Exactly solvable pieces for the spin-3/2 Heisenberg model on a modulated checkerboard lattice, J = (1/4, 1/3, 1, 1/2)

Spins 3/2 sit on an infinite checkerboard lattice with a periodic pattern of couplings. Its 2D cell has four sites (A1 to A4), and A4(1,0) is A4 shifted by (1,0) cells. Each cell's twelve bonds form four symmetry classes:
class 1, J₁ = 1/4: A1–A4, A1–A4(1,0), A2–A3, A2–A3(1,0) (making chains)
class 2, J₂ = 1/3: A1–A3, A2–A4(1,−1) (making dimers)
class 3, J₃ = 1: A1–A3(1,1), A2–A4 (making dimers)
class 4, J₄ = 1/2: A1–A2, A1–A2(0,1), A3–A4, A3–A4(0,−1) (making chains)
H = Σ J Sᵢ·Sⱼ counts each bond once, with ħ = 1. Bound the ground-state energy per site, e.

Decimal bounds are rounded outwards (lower ones down, upper ones up). Gaps and percentages come from the printed numbers.

Let cₖ be the mean of ⟨S·S⟩ over class k. The classes have 1, 1/2, 1/2 and 1 bonds per site, so e = (1/4)c₁ + (1/6)c₂ + (1/2)c₃ + (1/2)c₄. An operator inequality on a small piece, averaged over its symmetry copies, constrains c₁, c₂, c₃ and c₄ in any state. Minimizing e under such constraints gives a lower bound. A piece's sites are numbered as listed, and a sum of spins shares its letter with its quantum number.

Single bonds allow −15/4 ≤ c₁, c₂, c₃, c₄ ≤ 9/4, so e ≥ −85/16, with the optimum c = (−15/4, −15/4, −15/4, −15/4).

Stars.
(a) On the two-arm star {A1, A3, A3(1,1)}, K = S₂+S₃ and T = S₁+K give S₁·K = (1/2)T(T+1) − (1/2)K(K+1) − 15/8, with minimum −6 at (K, T) = (3, 3/2) (next −9/2 at (2, 1/2), then −7/2 at (3, 5/2)). Its bonds 1–2 (class 2) and 1–3 (class 3) give c₂ + c₃ ≥ −6, which the last optimum's −15/2 violates.
(b) On the three-arm star {A1, A2, A2(0,1), A3(1,1)}, K = S₂+S₃+S₄ and T = S₁+K give S₁·K = (1/2)T(T+1) − (1/2)K(K+1) − 15/8, with minimum −33/4 at (K, T) = (9/2, 3) (next −27/4 at (7/2, 2), then −21/4 at (5/2, 1)). Its bonds 1–4 (class 3) and 1–2, 1–3 (class 4) give c₃ + 2c₄ ≥ −33/4, which the last optimum's −45/4 violates.
(c) The three-arm star {A1, A4, A4(1,0), A3(1,1)} has the levels of (b). Its bonds 1–2, 1–3 (class 1) and 1–4 (class 3) give 2c₁ + c₃ ≥ −33/4, which the last optimum's −45/4 violates.
(d) The three-arm star {A1, A2, A3, A3(1,1)} has the levels of (b). Its bonds 1–3 (class 2), 1–4 (class 3) and 1–2 (class 4) give c₂ + c₃ + c₄ ≥ −33/4, which the last optimum's −45/4 violates.
By (a), (b), (c) and (d), e = (1/12)(c₂ + c₃) + (5/24)(c₃ + 2c₄) + (1/8)(2c₁ + c₃) + (1/12)(c₂ + c₃ + c₄) ≥ −1/2 − 55/32 − 33/32 − 11/16 = −63/16, now at c = (−9/4, −9/4, −15/4, −9/4).

Simplices.
(e) On the tetrahedron {A1, A2, A3, A4}, T = S₁+S₂+S₃+S₄ gives S₁·S₂ + S₁·S₃ + S₁·S₄ + S₂·S₃ + S₂·S₄ + S₃·S₄ = (1/2)T(T+1) − 15/2, with minimum −15/2 at T = 0 (next −13/2 at 1, then −9/2 at 2). Its bonds 1–4, 2–3 (class 1), 1–3 (class 2), 2–4 (class 3) and 1–2, 3–4 (class 4) give 2c₁ + c₂ + c₃ + 2c₄ ≥ −15/2, which the last optimum's −15 violates.
By c₃ ≥ −15/4, (a), (b) and (e), e = (5/24)c₃ + (1/24)(c₂ + c₃) + (1/8)(c₃ + 2c₄) + (1/8)(2c₁ + c₂ + c₃ + 2c₄) ≥ −25/32 − 1/4 − 33/32 − 15/16 = −3, now at c = (3/2, −9/4, −15/4, −9/4).

Complete multipartite pieces gain nothing, as c = (3/2, −9/4, −15/4, −9/4) still satisfies all 3 inequalities kept for these pieces, which aren't listed here.

Pieces with weighted inner bonds.
(f) On the triangle {A1, A2(0,1), A3(1,1)}, K = S₂+S₃ and T = S₁+K give 2S₁·K + S₂·S₃ = T(T+1) − (1/2)K(K+1) − 15/2, with minimum −39/4 at (K, T) = (2, 1/2) and (3, 3/2) (next −31/4 at (1, 1/2), then −27/4 at (2, 3/2)). Its bonds 2–3 (class 1), 1–3 (class 3) and 1–2 (class 4), counted with their weights, give c₁ + 2c₃ + 2c₄ ≥ −39/4, which the last optimum's −21/2 violates.
(g) On the tailed triangle {A1, A3(1,1), A2, A3}, K = S₃+S₄, L = S₂+K and T = S₁+L give 2S₁·L + S₃·S₄ = T(T+1) − L(L+1) + (1/2)K(K+1) − 15/2, with minimum −57/4 at (K, L, T) = (2, 7/2, 2) and (3, 9/2, 3) (next −53/4 at (1, 5/2, 1)). Its bonds 3–4 (class 1), 1–4 (class 2), 1–2 (class 3) and 1–3 (class 4), counted with their weights, give c₁ + 2c₂ + 2c₃ + 2c₄ ≥ −57/4, which the last optimum's −15 violates.
By (f) and (g), e = (1/6)(c₁ + 2c₃ + 2c₄) + (1/12)(c₁ + 2c₂ + 2c₃ + 2c₄) ≥ −13/8 − 19/16 = −45/16, now at c = (9/4, −9/4, −15/4, −9/4).

Trial states give upper bounds.
Put A2 and A3 down and A1 and A4 up in every cell. Then 0 of 4, 2 of 2, 2 of 2 and 4 of 4 bonds are antiparallel, so c = (9/4, −9/4, −9/4, −9/4) and e ≤ −33/16 = −2.0625.
On each antiparallel bond of class 3 or 4, with i up and j down, now apply exp(−2iθ SˣᵢSʸⱼ), and write s = sin θ, u = cos θ. These gates commute, and a partner of spin S shortens a site's mean spin by u^(2S). Summing 2S over a site's partners gives m = 9. With g = uᵐ⁻¹, a gated bond's ⟨S·S⟩ is multiplied by gᵢgⱼ + s(gᵢ + gⱼ), and any other's by u^(2S) for each partner that its ends don't share:
  c₁ = (9/4)u¹²
  c₂ = −(9/4)u¹⁸
  c₃ = −(9/4)u¹⁶ − (9/2)su⁸
  c₄ = −(9/4)u¹⁶ − (9/2)su⁸
At s = 0.12, c ≈ (2.0625, −1.9746, −2.5131, −2.5131) and e ≤ −2.3265.
Or isolate the bonds {A1, A3(1,1)} and {A2, A4}, repeated in every cell. Rotation-averaged ground states make all other bonds vanish. So e ≤ (−2 × 15/4)/4 = −15/8 = −1.875.

Each row keeps the pieces above it, except in the last column. Gaps run from the exact fractions above to the −2.3265 of the gated state, relative to its magnitude.
pieces added | inequalities kept for these pieces (the strongest for each left side) | e ≥ | gap | e ≥ from these and single bonds
single bonds | 8 | −5.3125 | 128% | −5.3125
stars | 28 | −3.9375 | 69% | −3.9375
simplices | 3 | −3.0000 | 29% | −3.3125
complete multipartite pieces | 3 | −3.0000 | 29% | −4.5000
pieces with weighted inner bonds | 566 | −2.8125 | 21% | −2.8125
The last column also rests on:
  2c₁ + c₂ + c₃ ≥ −12, from equal weights on the square {A1, A2, A3, A4} (opposite corners first)
  2c₁ + 2c₄ ≥ −12, from equal weights on the square {A1, A3, A2, A4} (opposite corners first)
  c₂ + c₃ + 2c₄ ≥ −12, from equal weights on the square {A1, A4, A2, A3} (opposite corners first)
  for simplices, e = (1/12)(−c₁) + (1/3)c₃ + (1/6)c₄ + (1/6)(2c₁ + c₂ + c₃ + 2c₄) ≥ −3/16 − 5/4 − 5/8 − 5/4 = −53/16
  for complete multipartite pieces, e = (1/3)c₃ + (1/48)(2c₁ + c₂ + c₃) + (5/48)(2c₁ + 2c₄) + (7/48)(c₂ + c₃ + 2c₄) ≥ −5/4 − 1/4 − 5/4 − 7/4 = −9/2
Of the inequalities kept in all rows together, 590 aren't printed above, as no bound in the table needs them.

So −2.8125 ≤ e ≤ −2.3265. The gated state leaves slack 1.7601 in (f) and 2.3109 in (g). Multiplied by 1/6 and 1/12, that is 60% and 40% of the gap of 0.4860. With e ≤ −2.3265, single bonds and the lettered inequalities force c₁ ≥ −2.166; −3.708 ≤ c₂ ≤ 0.666; c₃ ≤ −0.813; −3.719 ≤ c₄ ≤ 0.444.

Varying J₂ alone needs no new inequality. The bound is then a broken line:
J₂ | optimal c | e ≥
0 to 1 | (9/4, −9/4, −15/4, −9/4) | −39/16 − (9/8)J₂
1 to 2 | (9/4, −15/4, −9/4, −9/4) | −27/16 − (15/8)J₂